Gap of a valence-bond solid of spins 5/2, 2 and 3

An infinite chain repeats the sites A, B, C, D, of spins 5/2, 2, 5/2, 3. H = Σhᵢ has P(7/2) + 3P(9/2) on AB, P(7/2) + 3P(9/2) on BC, P(7/2) + 3P(9/2) + 9P(11/2) on CD and P(7/2) + 3P(9/2) + 9P(11/2) on DA, where P(J) projects two neighbours on total spin J. Bound the bulk gap Δ.

All bounds are rounded outwards (lower ones down, upper ones up). The percentage width comes from the printed bounds, as does the percentage after “at least”, which is rounded down.

The ground state Ω has n = 2, 2, 3, 3 spin-½ singlets on AB, BC, CD, DA, which caps J at 5/2, 5/2, 5/2, 5/2, and is unique by the AKLT argument. With x = Sᵢ·Sᵢ₊₁:
AB, BC: J = 1/2, 3/2, 5/2, 7/2, 9/2 has x = −7, −11/2, −3, 1/2, 5, so h = −(x + 7)(2x + 11)(x + 3)(34x − 305)/90720
CD, DA: J = 1/2, 3/2, 5/2, 7/2, 9/2, 11/2 has x = −10, −17/2, −6, −5/2, 2, 15/2, so h = (x + 10)(2x + 17)(x + 6)(32x² − 358x + 2073)/997920

Upper bounds. The single mode ΣuᵢSᵢᶻΩ is orthogonal to Ω. Sᵢᶻ raises a bond's total spin J by at most 1, so the bond costs K|uᵢ − uᵢ₊₁|², with K the product of the top J's probability, the mean squared matrix element and the first penalty. Correlations are ⟨SᵢᶻSⱼᶻ⟩ = (Sᵢ+1)(Sⱼ+1)/3 times −n/(n+2) for each bond between.
bond | J: probability | squared element | K | −n/(n+2)
AB | 1/2: 3/10, 3/2: 21/50, 5/2: 7/25 | 5/2 → 7/2: 6/7 | 6/25 | −1/2
BC | 1/2: 3/10, 3/2: 21/50, 5/2: 7/25 | 5/2 → 7/2: 6/7 | 6/25 | −1/2
CD | 1/2: 1/3, 3/2: 32/75, 5/2: 6/25 | 5/2 → 7/2: 10/7 | 12/35 | −3/5
DA | 1/2: 1/3, 3/2: 32/75, 5/2: 6/25 | 5/2 → 7/2: 10/7 | 12/35 | −3/5
For uᵢ = (−1)ⁱ a cell has energy 816/175 and squared norm 672/13, so Δ ≤ 221/2450. Optimizing a plane wave that alters Ω's matrix-product tensors on 1, 2 sites (35, 183 parameters, 0.09 s) gives Δ ≤ 0.0902, 0.0654 at a phase per cell of 0. On 1 site, waves with Sᶻ = 0, 1, 2 give 0.0902, 0.0902, 0.280.

On three sites the penalized spins of the two bonds overlap by 6j symbols. The lowest sectors of h₁ + h₂ with several states in which both bonds can be penalized:
sites | total spin | bond spins | overlaps | least nonzero level
ABC | 2 | 7/2,9/2 × 7/2,9/2 | [[17/45,2√5/63], [2√5/63,1/126]] | (4410E² − 15869E + 8100)(4410E² − 19411E + 18306) = 0, E = 0.6158
ABC | 3 | 7/2,9/2 × 7/2,9/2 | [[38/63,4√11/63], [4√11/63,5/126]] | (882E² − 2891E + 891)(882E² − 4165E + 4293) = 0, E = 0.3444
ABC | 4 | 7/2,9/2 × 7/2,9/2 | [[2/3,4√5/21], [4√5/21,5/42]] | (294E² − 875E + 99)(294E² − 1477E + 1485) = 0, E = 0.1178
BCD | 3/2 | 7/2,9/2 × 7/2 | [[4√3/21], [√6/42]] | 294E³ − 1470E² + 2023E − 783 = 0, E = 0.6679
BCD | 5/2 | 7/2,9/2 × 7/2,9/2 | [[38/63,4√11/63], [4√11/63,5/126]] | (882E² − 2891E + 891)(882E² − 4165E + 4293) = 0, E = 0.3444
BCD | 7/2 | 7/2,9/2 × 7/2,9/2,11/2 | [[4√11/21,47√22/462,√(8/693)], [2√22/21,10√11/231,√77/462]] | 0.1013
CDA | 2 | 7/2,9/2 × 7/2,9/2 | [[38/63,4√11/63], [4√11/63,5/126]] | (882E² − 2891E + 891)(882E² − 4165E + 4293) = 0, E = 0.3444
CDA | 3 | 7/2,9/2,11/2 × 7/2,9/2,11/2 | [[37/63,2√5/9,√6/21], [2√5/9,239/1386,√30/231], [√6/21,√30/231,1/462]] | 0.08613
CDA | 4 | 7/2,9/2,11/2 × 7/2,9/2,11/2 | [[1/21,46√11/231,√6006/231], [46√11/231,191/462,√546/231], [√6006/231,√546/231,1/66]] | (6468E² − 74872E + 149523)(6468E³ − 93296E² + 324411E − 163350) = 0, E = 0.6041
DAB has the same least levels as BCD.
Over all sectors, listed or not, the nonzero levels are at least 0.1178 on ABC; 0.1013 on BCD and DAB; 0.0861 on CDA. As H² ≥ Σ(hᵢ + hᵢ₊₁)² − Σhᵢ², and h² is at most its largest weight times h, H² ≥ γH holds with γ, set by CD, equal to 0.1013 + 0.0861 − 9, which is not positive.

Lower bounds. Let εₘ be the least nonzero level of m consecutive terms with open ends. Terms more than 1 apart commute, so their products are ≥ 0, and ‖h‖ ≤ 9. Squaring the block and adding its translates, as Knabe did, then gives Δ ≥ (mεₘ − 9)/(m − 1), which no length below makes positive. More flexibly, a semidefinite program makes Σᵢⱼhᵢhⱼ/(m − |i − j|) − γΣhᵢ/m + Y⊗1 − 1⊗Y ≥ 0 on the block, where Y acts on the excited states of m − 1 terms, within each total spin. Over all translates Y cancels and only distant products are missing, so H² ≥ γH and Δ ≥ γ.
m | largest matrix | εₘ ≥ | its total spin and sites | unknowns in Y | γ | seconds
2 | 6 | 0.0861 | 3, CDA | 10 | fails (≈ −1.1) | 0.09
3 | 23 | 0.0836 | 1, BCDA | 216 | fails (≈ −0.087) | 0.5
4 | 125 | 0.0767 | 3, BCDAB | 4978 | 0.0534 | 29

What mattered at m = 4. Each version of that inequality is limited by a worst block state (uncertified), whose products at distance 0, 1, … add up to about the best γ, in units of its energy. With Y = 0 it has 17, 33, 33, 17% of its energy on successive terms (averaged over degenerate states), whereas Y forces equal shares, on average over where the block starts.
version | % of its energy in the leading parts of h | products by distance | γ
Y = 0 | CD(7/2): 30.6, DA(7/2): 30.6, AB(7/2): 14.9, BC(7/2): 14.9, the rest: 9.0 | 1.185, −1.595, 0.208, 0.002 | none
no products beyond distance 1 | CD(7/2): 23, DA(7/2): 23, AB(7/2): 20, BC(7/2): 20, the rest: 14 | 1.303, −1.640 | none
full | CD(7/2): 27, DA(7/2): 27, AB(7/2): 20, BC(7/2): 20, the rest: 6 | 1.1333, −1.2801, 0.1973, 0.0030 | 0.0534

So 0.0534 ≤ Δ ≤ 0.0654, a width of 18% of the upper bound. The bound from the best explicit u above is too high by at least 37%.